Ground-state positivity for the XY model in a field on a single bond

Each site has a spin ½ with Pauli matrices X, Y, Z, and a string is a product of these. Without a trial state, bound ⟨O⟩ from below in every ground state, for
  (a) H = 2X₁X₂ + 3Y₁Y₂ − 4X₁ − 4X₂
    O = −Y₁Y₂
  (b) H = −X₁X₂ + 3Y₁Y₂ − 2Z₁ − 2Z₂
    O = Z₁
  (c) H = 2X₁X₂ − Y₁Y₂ − 2Z₁ − 2Z₂
    O = Y₁Y₂
  (d) H = 2X₁X₂ − Y₁Y₂ − Z₁ − Z₂
    O = −X₁X₂

Lower bounds are rounded down. Percentages come from the rounded numbers as printed.

(a) No operator A can lower a ground state's energy E₀, so ⟨A†[H, A]⟩ = ⟨A†(H − E₀)A⟩ ≥ 0. Write Re for the Hermitian part. A commutator with H has mean 0 in any eigenstate. Take
  A₁ = 7Z₁ − iX₁Y₂ − 4iY₁X₂ − 4iY₁ + Z₁X₂
    [H, A₁] = −20iY₁X₂ − 20Z₂ − 22Z₁ − 16Z₁X₂ + 52iY₁ + 42iX₁Y₂ − 8X₁Z₂
    Re(A₁†[H, A₁]) = −340 + 84X₁X₂ − 320Z₁Z₂ − 254X₂ + 496X₁ − 404Y₁Y₂
  i[H, Z₁Y₂]/2 = −3X₁ − 4Y₁Y₂ + 4Z₁Z₂, whose mean is 0
  i[H, Y₁Z₂]/2 = −3X₂ + 4Z₁Z₂ − 4Y₁Y₂, whose mean is 0
Let W = Re(A₁†[H, A₁]) + 165(i[H, Z₁Y₂]/2) − 85(i[H, Y₁Z₂]/2), and compare it with O term by term:
operator | coefficient in W | in 724·O
Y₁Y₂ | −404 + 165·(−4) − 85·(−4) = −724 | −724
X₁X₂ | 84 | 0
Z₁Z₂ | −320 + 165·4 − 85·4 = 0 | 0
X₂ | −254 − 85·(−3) = 1 | 0
X₁ | 496 + 165·(−3) = 1 | 0
1 | −340 | 0
So 724·O = W + 340 − 84X₁X₂ − X₂ − X₁. As ⟨W⟩ ≥ 0 and no string's mean exceeds 1 in size, ⟨O⟩ ≥ (340 − 84 − 1 − 1)/724 = 127/362 ≥ 0.3508.

Numerically (uncertified) the mean is 0.351, of which the bound proves over 99%.

(b) Take
  A₁ = 5X₁ + 4iY₁ + 3iZ₁Y₂
    [H, A₁] = −4Z₁X₂ − 30iZ₁Y₂ − 34X₁ − 20iY₁
    Re(A₁†[H, A₁]) = −340 − 16X₁X₂ − 252Y₁Y₂ + 236Z₁ + 12Z₂
  A₂ = Z₁X₂ + iY₂
    [H, A₂] = 2iY₁ + 2X₁Z₂ − 4X₂ − 4iZ₁Y₂
    Re(A₂†[H, A₂]) = 4X₁X₂ + 4Y₁Y₂ − 8Z₁ + 8Z₂
  i[H, Y₁X₂]/2 = Z₁ + 3Z₂ − 2X₁X₂ + 2Y₁Y₂, whose mean is 0
  i[H, X₁Y₂]/2 = Z₂ + 3Z₁ + 2Y₁Y₂ − 2X₁X₂, whose mean is 0
Let W = Re(A₁†[H, A₁]) + 33Re(A₂†[H, A₂]) − 167(i[H, Y₁X₂]/2) + 225(i[H, X₁Y₂]/2):
operator | in W | in 480·O
Z₁ | 236 + 33·(−8) − 167 + 225·3 = 480 | 480
X₁X₂ | −16 + 33·4 − 167·(−2) + 225·(−2) = 0 | 0
Y₁Y₂ | −252 + 33·4 − 167·2 + 225·2 = −4 | 0
Z₂ | 12 + 33·8 − 167·3 + 225 = 0 | 0
1 | −340 | 0
So 480·O = W + 340 + 4Y₁Y₂. Thus ⟨O⟩ ≥ (340 − 4)/480 = 7/10 = 0.7.

Numerically the mean is 0.707, of which the bound proves over 99%.

(c) Take
  A₁ = 8X₁ − 9iZ₁Y₂ − 4X₂ + 7iY₁
    [H, A₁] = −8iY₁Z₂ − 46X₁ + 8Z₁X₂ + 16iZ₁Y₂ + 16iY₂ − 32iY₁
    Re(A₁†[H, A₁]) = −736 + 312X₁X₂ + 128Z₁Z₂ + 686Y₁Y₂ + 402Z₁ + 80Z₂
  i[H, X₁Y₂]/2 = −2Z₂ − Z₁ + 2Y₁Y₂ − 2X₁X₂, whose mean is 0
  i[H, Y₁X₂]/2 = −2Z₁ − Z₂ − 2X₁X₂ + 2Y₁Y₂, whose mean is 0
Let W = Re(A₁†[H, A₁]) − 90(i[H, X₁Y₂]/2) + 246(i[H, Y₁X₂]/2):
operator | in W | in 998·O
Y₁Y₂ | 686 − 90·2 + 246·2 = 998 | 998
X₁X₂ | 312 − 90·(−2) + 246·(−2) = 0 | 0
Z₁Z₂ | 128 | 0
Z₁ | 402 − 90·(−1) + 246·(−2) = 0 | 0
Z₂ | 80 − 90·(−2) + 246·(−1) = 14 | 0
1 | −736 | 0
So 998·O = W + 736 − 128Z₁Z₂ − 14Z₂. Thus ⟨O⟩ ≥ (736 − 128 − 14)/998 = 297/499 ≥ 0.5951.

Numerically the mean is 0.600, of which the bound proves over 99%.

(d) Take
  A₁ = 5Y₁ − 6iZ₁X₂ + 2Y₂ − 3Y₁Z₂
    [H, A₁] = 20iZ₁X₂ − 24Y₁ + 2iX₁Z₂ − 12Z₁Y₂ + 10iX₂ + 10iX₁
    Re(A₁†[H, A₁]) = −240 − 212X₁X₂ + 20Z₁Z₂ − 30Y₁Y₂ − 40Z₁ + 164Z₂
  i[H, Y₁X₂]/2 = −2Z₁ − Z₂ − X₁X₂ + Y₁Y₂, whose mean is 0
  i[H, X₁Y₂]/2 = −2Z₂ − Z₁ + Y₁Y₂ − X₁X₂, whose mean is 0
Let W = 3Re(A₁†[H, A₁]) − 244(i[H, Y₁X₂]/2) + 368(i[H, X₁Y₂]/2):
operator | in W | in 760·O
X₁X₂ | 3·(−212) − 244·(−1) + 368·(−1) = −760 | −760
Z₁Z₂ | 3·20 = 60 | 0
Y₁Y₂ | 3·(−30) − 244 + 368 = 34 | 0
Z₁ | 3·(−40) − 244·(−2) + 368·(−1) = 0 | 0
Z₂ | 3·164 − 244·(−1) + 368·(−2) = 0 | 0
1 | 3·(−240) = −720 | 0
So 760·O = W + 720 − 60Z₁Z₂ − 34Y₁Y₂. Thus ⟨O⟩ ≥ (720 − 60 − 34)/760 = 313/380 ≥ 0.8236.

Numerically the mean is 0.832, of which the bound proves 99%.